Three lower bounds compared for a particle on the 4-sphere

(a) A particle on the unit 4-sphere has H = −∇² + V with V = −6 cos θ + 10 cos²θ (ħ²/2m = 1), where θ is the angle from a pole. E₀ is its lowest energy. Bound E₀ by a solvable potential, by a factorization and by Temple's inequality.
(b) As in (a), with V = −6 cos θ + 16 cos²θ.

Bounds are rounded outwards (lower ones down, upper ones up), and energy variances are rounded up. Gaps, percentages and ratios of misses come from the rounded numbers as printed.

(a) The ground state has no node, so work among functions of θ alone. Here ∇²ψ = ψ″ + 3ψ′ cot θ, with weight sin³θ. With c = cos θ ∈ [−1, 1], V = 10c² − 6c.

Without V, level n is n(n + 3). Since
  V + 9/10 = 10c² − 6c + 9/10 = 10(c − 3/10)² ≥ 0
min–max gives E₀ ≥ −9/10.

For real W(θ), integrating ‖ψ′ + Wψ‖² by parts gives H = A†A + U, with A = d/dθ + W and U = V + div W − W², where div W = W′ + 3W cot θ. As A†A ≥ 0, E₀ ≥ inf U, and a number lies under U if the difference can be written with no negative term. With W = (bc + a) sin θ, U = b²c⁴ + 2abc³ + (a² − b² + 5b + 10)c² + (−2ab + 4a − 6)c − a² − b, and inf U is largest near a = 0.859 and b = −1.56. For W = (17/20 − 61c/40) sin θ,
  div W = −61c²/8 + 17c/5 + 61/40 and W² = −3721c⁴/1600 + 1037c³/400 + 513c²/320 − 1037c/400 + 289/400
  U = 3721c⁴/1600 − 1037c³/400 + 247c²/320 − 3c/400 + 321/400
  U − 4/5 = (3721/1600)c²(c − 34/61)² + (9/1600)(c − 2/3)² + 7c²/160 ≥ 0
so E₀ ≥ 4/5 = 0.8.

Let E₁ be the next level in this sector. Without V, level n is n(n + 3). Since
  V + 1 = 10c² − 6c + 1 = 9(c − 1/3)² + c² ≥ 0
min–max gives E₁ ≥ 4 − 1 = 3. If E₁ ≥ ρ, then (H − E₀)(H − ρ) ≥ 0, so a state of mean energy η < ρ and variance σ² gives Temple's bounds η − σ²/(ρ − η) ≤ E₀ ≤ η.

For ψ = 1 + c/2 − c²/2, (H − 1)ψ = −5c⁴ + 8c³ + 5c²/2 − 9c/2. Averaging over the normalized measure, ⟨cⁿ⁺²⟩/⟨cⁿ⟩ = (n + 1)/(n + 5) and odd moments vanish, so ⟨c²⟩ = 1/5, ⟨c⁴⟩ = 3/35, ⟨c⁶⟩ = 1/21 and ⟨c⁸⟩ = 1/33. Then
  ‖ψ‖² = ⟨c⁴/4 − c³/2 − 3c²/4 + c + 1⟩ = 3/140 − 3/20 + 1 = 61/70
  (ψ, (H − 1)ψ) = ⟨5c⁶/2 − 13c⁵/2 − 9c⁴/4 + 23c³/2 + c²/4 − 9c/2⟩ = 5/42 − 27/140 + 1/20 = −1/42
  ‖(H − 1)ψ‖² = ⟨25c⁸ − 80c⁷ + 39c⁶ + 85c⁵ − 263c⁴/4 − 45c³/2 + 81c²/4⟩ = 25/33 + 13/7 − 789/140 + 81/20 = 2377/2310
so η = 1 + (−1/42)/(61/70) = 178/183 and σ² = (2377/2310)/(61/70) − (5/183)² < 1.19. Thus E₀ ≥ 178/183 − 1.19/(3 − 178/183) > 0.385.

So 0.800 ≤ E₀ ≤ 0.973, a gap of 9.7% of the zero-point energy (1.78). Numerically (uncertified) E₀ ≈ 0.8818. On the same scale the lower bounds −0.900, 0.800 and 0.385 miss it by 100%, 4.6% and 28%, and the upper by 5.1%. Here the factorization comes 0.4968/0.0818 ≈ 6.1 times closer than Temple's inequality.

(b) With c = cos θ ∈ [−1, 1], V = 16c² − 6c.

Without V, level n is n(n + 3). Since
  V + 3/5 = 16c² − 6c + 3/5 = 15(c − 1/5)² + c² ≥ 0
min–max gives E₀ ≥ −3/5.

With W = (bc + a) sin θ, U = b²c⁴ + 2abc³ + (a² − b² + 5b + 16)c² + (−2ab + 4a − 6)c − a² − b, and inf U is largest near a = 0.728 and b = −2.31. For W = (11/15 − 7c/3) sin θ,
  div W = −35c²/3 + 44c/15 + 7/3 and W² = −49c⁴/9 + 154c³/45 + 368c²/75 − 154c/45 + 121/225
  U = 49c⁴/9 − 154c³/45 − 43c²/75 + 16c/45 + 404/225
  U − 1086/625 = (c + 1/5)²[(49/9)(c − 18/35)² + 2/225] ≥ 0
so E₀ ≥ 1086/625 > 1.737.

Without V, level n is n(n + 3). Since
  V + 3/5 = 16c² − 6c + 3/5 = 15(c − 1/5)² + c² ≥ 0
min–max gives E₁ ≥ 4 − 3/5 = 17/5.

For ψ = 1 + c/2 − c²/2, (H − 2)ψ = −8c⁴ + 11c³ + 9c² − 5c − 1. Averaging over the normalized measure, ⟨cⁿ⁺²⟩/⟨cⁿ⟩ = (n + 1)/(n + 5) and odd moments vanish, so ⟨c²⟩ = 1/5, ⟨c⁴⟩ = 3/35, ⟨c⁶⟩ = 1/21 and ⟨c⁸⟩ = 1/33. Then
  ‖ψ‖² = ⟨c⁴/4 − c³/2 − 3c²/4 + c + 1⟩ = 3/140 − 3/20 + 1 = 61/70
  (ψ, (H − 2)ψ) = ⟨4c⁶ − 19c⁵/2 − 7c⁴ + 18c³ + 7c² − 11c/2 − 1⟩ = 4/21 − 3/5 + 7/5 − 1 = −1/105
  ‖(H − 2)ψ‖² = ⟨64c⁸ − 176c⁷ − 23c⁶ + 278c⁵ − 13c⁴ − 112c³ + 7c² + 10c + 1⟩ = 64/33 − 23/21 − 39/35 + 7/5 + 1 = 164/77
so η = 2 + (−1/105)/(61/70) = 364/183 and σ² = (164/77)/(61/70) − (2/183)² < 2.45. Thus E₀ ≥ 364/183 − 2.45/(17/5 − 364/183) > 0.252.

So 1.737 ≤ E₀ ≤ 1.990, a gap of 10% of the zero-point energy (2.41). Numerically (uncertified) E₀ ≈ 1.8519. On the same scale the lower bounds −0.600, 1.737 and 0.252 miss it by 102%, 4.8% and 66%, and the upper by 5.7%. Here the factorization comes 1.5999/0.1149 ≈ 14 times closer than Temple's inequality.